Stability against breakup of a biexciton on an ionized donor with hole mass 1.5 and electron mass 1 in a plane

Five point charges move in a continuous plane, with H = Σ pᵢ²/2mᵢ + Σᵢ<ⱼ qᵢqⱼ/rᵢⱼ and ħ = 1. Particles 1 to 5 have charges +1, +1, +1, −1, −1 and masses ∞, 1.5, 1.5, 1, 1. E is the bottom of the spectrum, with identical particles symmetric in space. Labels such as 14 name groups of particles. Is there a bound state, and by how much?

All bounds are rounded outwards (lower ones down, upper ones up). Percentages come from the printed numbers and, except the first trial function's, are rounded down.

By the HVZ theorem the continuum starts at the lowest breakup into two fragments. A trial energy proves binding only against lower bounds on those. A fragment with no attraction counts as 0, and a pair with attraction −g/r and ν = 1/mᵢ + 1/mⱼ has −2g²/ν. Triples are bounded below by a verified local energy (Barta) or by their pairs, and quadruples by a splitting into triples. Upper bounds come from Gaussians or from their own breakups. Rounded outwards:
14, 15: g = 1, ν = 1, energy −2
24, 25, 34, 35: g = 1, ν = 5/3, energy −1.2
124, 125, 134, 135: [−2.0415, −2.0290], at least 1.4% below its pair 14
145: [−2.2576, −2.2402], at least 12% below its pair 14
234, 235: [−1.3664, −1.3562], at least 13% below its pair 24
245, 345: [−1.3510, −1.3397], at least 11% below its pair 24
1234, 1235: [−2.2785, −2.0290]
1245, 1345: [−4.3196, −3.5967]
2345: [−3.0889, −2.6373]

The breakups, up to symmetry, are:
fragments | their charges | energy
1245 + 3 | 0, +1 | [−4.3196, −3.5967]
234 + 15 | +1, 0 | [−3.3664, −3.3562]
124 + 35 | +1, 0 | [−3.2415, −3.2290]
2345 + 1 | 0, +1 | [−3.0889, −2.6373]
145 + 23 | −1, +2 | [−2.2576, −2.2402]
1234 + 5 | +2, −1 | [−2.2785, −2.0290]
245 + 13 | −1, +2 | [−1.3510, −1.3397]
123 + 45 | +3, −2 | 0
The lowest is 1245 + 3.

A first trial function is exp(−Σ aᵢⱼrᵢⱼ²), with a₁₄ = a₁₅ = 0.69, a₂₄ = a₂₅ = a₃₄ = a₃₅ = 0.10 and the rest zero. Its kinetic energy is Σaν ≈ (2 × 0.69 × 1 + 4 × 0.10 × 5/3) ≈ 2.05. Each ⟨1/r⟩ is √(2π/Ω), where Ω is the pair's resistance in a network of conductances aᵢⱼ: Ω₁₂ = Ω₁₃ = 5.725, Ω₁₄ = Ω₁₅ = 1.286, Ω₂₃ = 10.00, Ω₂₄ = Ω₂₅ = Ω₃₄ = Ω₃₅ = 5.562, Ω₄₅ = 2.247. The potential energy is 2 × 1.048 − 2 × 2.210 + 0.7927 − 4 × 1.063 + 1.672 ≈ −4.11. The total, about −2.06, is 52% short of −4.3196.

Sums of such Gaussians, symmetrized and with every aᵢⱼ locally optimized as a random search adds terms, under a growing cap on their widths, give in ball arithmetic the upper bounds U. Margins are relative, and rounded down.
Gaussians | U | margin below −4.3196 | below −3.5967 (no proof) | seconds
1 | −2.76 | −36.2% | −23.3% | 0.02
4 | −3.49 | −19.3% | −2.97% | 0.1
12 | −3.76 | −13.0% | 4.54% | 0.7
35 | −3.8413 | −11.1% | 6.80% | 1.9
100 | −3.8581 | −10.7% | 7.26% | 6.2
300 | −3.8607 | −10.7% | 7.34% | 40

The best U is 0.26 below the fragments' own upper bound, but two upper bounds prove nothing. Binding stays unproved until 1245 + 3 can be shown to lie above −3.8607. A separate splitting of H into triples gives E ≥ −5.799, so the binding energy is at most 2.21.

In the last trial state (⟨1/r⟩ is rounded so as to raise the energy, and ⟨r⟩ is uncertified):
pairs | qᵢqⱼ | ⟨1/r⟩ | ⟨r⟩ | ⟨r⟩ of the pair alone
12, 13 | +1 | 1.2092 | 1.23 | –
14, 15 | −1 | 3.0049 | 0.705 | 0.500
23 | +1 | 0.82159 | 1.77 | –
24, 25, 34, 35 | −1 | 1.6130 | 1.23 | 0.833
45 | +1 | 1.5008 | 1.05 | –